Ising model on the ruby lattice, with J₁, J₂, J₃, W and h

The infinite ruby lattice has sites (−1,−1), (2,−1), (1,1), (3,1), (−1,2), (1,3), repeated with periods (5,0) and (0,5), with metric R² = x² + xy + y². Each site has a spin σ = ±1, and H = Σ J σᵢσⱼ + Σ W σᵢσⱼσₖ − Σ h σᵢ, counting each pair once, with couplings labelled by symmetry class. W acts on every image of the right triangle (2,−1), (1,1), (3,1) (2 per site).

class | R² | example | pairs per site
1 | 3 | (2,−1) to (1,1) | 1
2 | 4 | (1,1) to (3,1) | 1
3 | 7 | (4,−1) to (1,1) | 1

Bound the ground-state energy per site, E₀, for (J₁, J₂, J₃, W, h) = (3, 2, 1, −1, 5), (−6, 2, 1, −1, 1) and (6, 5, −1, 1, 12).

With spatial averages M = ⟨σ⟩, C = ⟨σᵢσⱼ⟩ and T = ⟨σᵢσⱼσₖ⟩, the energy per site is E = J₁C₁ + J₂C₂ + J₃C₃ + 2WT − hM. An inequality that holds in every state of a small cluster can be averaged over all the cluster's symmetry images. That makes it a linear constraint on these moments in any configuration, periodic or not. Below, a, b, c, … are the values on a cluster's sites, in order, and brackets give the classes of their pairs. Each step adds a constraint that the last optimum violates, and minimizes E again. The steps were picked from a wider search, with the final certificate known.

For (3, 2, 1, −1, 5), E = −5M + 3C₁ + 2C₂ + C₃ − 2T. Term by term, E ≥ −13 at the moments (M, C₁, C₂, C₃, T) = (1, −1, −1, −1, 1).
On the pair a (2,−1), b (1,1) [in class 1], L₁ = ⟨(1−a)(1−b)⟩ = 1 − 2M + C₁ ≥ 0. It was −2 at the last optimum; now linear programming gives E ≥ −8 at (0, −1, −1, −1, 1).
On the equilateral triangle a (1,1), b (3,1), c (1,3) [all pairs in class 2], ⟨(a+b+c)²⟩ = 3 + 6C₂ ≥ 1, as the sum is odd, so L₂ = 1 + 3C₂ ≥ 0. It was −2; now E ≥ −20/3 at (0, −1, −1/3, −1, 1).
On (2,−1), (1,1), (3,1) [ab in class 1; bc in 2; ac in 3], (a+b+c)² ≥ 1 gives L₃ = 1 + C₁ + C₂ + C₃ ≥ 0. It was −4/3; now E ≥ −6 at (2/3, 1/3, −1/3, −1, 1).
On (4,−1), (1,1) [in class 3], L₄ = ⟨(1−a)(1−b)⟩ = 1 − 2M + C₃ ≥ 0. It was −4/3; now E ≥ −17/3 at (1/3, −1/3, −1/3, −1/3, 1).
On (2,−1), (1,1), (3,1) [ab in 1; bc in 2; ac in 3; abc in T], L₅ = ⟨(1−a)(1−b)(1−c)⟩ = 1 − 3M + C₁ + C₂ + C₃ − T ≥ 0. It was −2; now E ≥ −37/9 at (−1/9, −1, −1/3, 1, 1).
On the sites of L₅, L₆ = ⟨(1+a)(1+b)(1−c)⟩ = 1 + M + C₁ − C₂ − C₃ − T ≥ 0. It was −16/9; now E ≥ −10/3 at (0, −1, −1/3, 1/3, 0).
The certificate is E + 10/3 = (1/2)L₁ + (1/3)L₂ + (3/2)L₅ + (1/2)L₆ + (1/2)(1 + C₁), in which no term is negative. From above, a search of periodic cells suggests σ = −1 only where y ≡ 1, 4, 7, 8 mod 10 (12-site cell). Per cell 12 of 12, 8 of 12 and 4 of 12 pairs are antiparallel, which matches the optimum, so E₀ = −10/3.
Relative to the ordering energy (a uniformly random configuration’s energy minus this one’s), 10/3, the gap went 290%, 140%, 100%, 80%, 70%, 23%, 0, and dropping one constraint reopens it to 10% (L₁), 20% (L₂), 70% (L₅) or 23% (L₆). For general couplings the multipliers are (2W + h − 2J₃)/2 on L₁, (J₂ − J₃)/3 on L₂, (J₃ − 2W)/2 on L₅, (−J₃ − 2W)/2 on L₆ and (2J₁ + 2J₃ + 2W − h)/2 on (1 + C₁). Varying h alone, the proof holds for 4 ≤ h ≤ 6. Above 6 the structure is beaten by σ = −1 only where x ≡ 2, 3 mod 5 (6-site cell), with moments (1/3, −1/3, −1/3, 1, 1/3).

For (−6, 2, 1, −1, 1), E = −M − 6C₁ + 2C₂ + C₃ − 2T. With L₁ to L₆, E ≥ −86/9 at (−1/9, 1, −1/3, −1, 1).
On the sites of L₃, (a−b+c)² ≥ 1 gives L₇ = 1 − C₁ − C₂ + C₃ ≥ 0. It was −2/3; now E ≥ −82/9 at (1/9, 1, −1/3, −1/3, 1).
On the sites of L₅, L₈ = ⟨(1+a)(1−b)(1+c)⟩ = 1 + M − C₁ − C₂ + C₃ − T ≥ 0. It was −8/9; now E ≥ −26/3 at (1/3, 1, −1/3, 1/3, 1).
On the sites of L₃, (b+c−a)² ≥ 1 gives L₉ = 1 − C₁ + C₂ − C₃ ≥ 0. It was −2/3; now E ≥ −8 at (1/3, 1, −1/3, −1/3, 1/3).
The certificate is E + 8 = (1/2)L₂ + (3/2)L₄ + 2L₈ + (5/2)L₉ + (3/2)(1 − C₁). Take σ = −1 only where x − y ≡ 0 mod 3 (18-site cell). Per cell 0 of 18, 12 of 18 and 12 of 18 pairs are antiparallel, which matches the optimum, so E₀ = −8.
Relative to the ordering energy, 8, the gap went 19%, 14%, 8.3%, 0, and dropping one constraint reopens it to 13% (L₂), 14% (L₈) or 8.3% (L₉). Dropping just L₄ costs nothing. The simpler choice of σ = +1 everywhere has moments (1, 1, 1, 1, 1), so the certificate's nonzero term is L₂ = 4, and it lies (1/2)·4 = 2 above the lower bound.

For (6, 5, −1, 1, 12), E = −12M + 6C₁ + 5C₂ − C₃ + 2T. With L₁ to L₉, E ≥ −32/3 at (1/3, −1/3, −1/3, 1, −1).
On the sites of L₅, L₁₀ = ⟨(1−a)(1−b)(1+c)⟩ = 1 − M + C₁ − C₂ − C₃ + T ≥ 0. It was −4/3; now E ≥ −28/3 at (2/3, 1/3, −1/3, 1/3, −2/3).
On (1,1), (3,1) [in class 2], L₁₁ = ⟨(1−a)(1−b)⟩ = 1 − 2M + C₂ ≥ 0. It was −2/3, but (1/3, −1/3, −1/3, −1/3, −1) still reaches −28/3.
On the rectangle a (2,−1), b (4,−1), c (1,1), d (3,1) [ac, bd in 1; ab, cd in 2; ad, bc in 3], ⟨(a+b+c+d−1)²⟩ = 5 − 8M + 4C₁ + 4C₂ + 4C₃ ≥ 1, so L₁₂ = 1 − 2M + C₁ + C₂ + C₃ ≥ 0. It was −2/3; now E ≥ −26/3 at (1/3, −1/3, −1/3, 1/3, −1/3).
The certificate is E + 26/3 = 3L₁ + (5/3)L₂ + 2L₁₀ + L₁₁ + L₁₂. Take σ = −1 only at (−1,−1), (1,1), (2,4), (3,6), with periods (5,0), (−5,10) (12-site cell). Per cell 8 of 12, 8 of 12 and 4 of 12 pairs are antiparallel, which matches the optimum, so E₀ = −26/3.
Relative to the ordering energy, 26/3, the gap went 23%, 7.7%, 7.7%, 0, and dropping one constraint reopens it to 38% (L₂), 23% (L₁₀), 7.7% (L₁₁) or 7.7% (L₁₂). Dropping just L₁ costs nothing. As C₃ = 1/3 − L₁ − (1/3)L₂ + L₁₂, any configuration within ε of E₀ has 1/3 − (1/3)ε ≤ C₃ ≤ 1/3 + ε.

The searches whose results were kept took 0.3 s.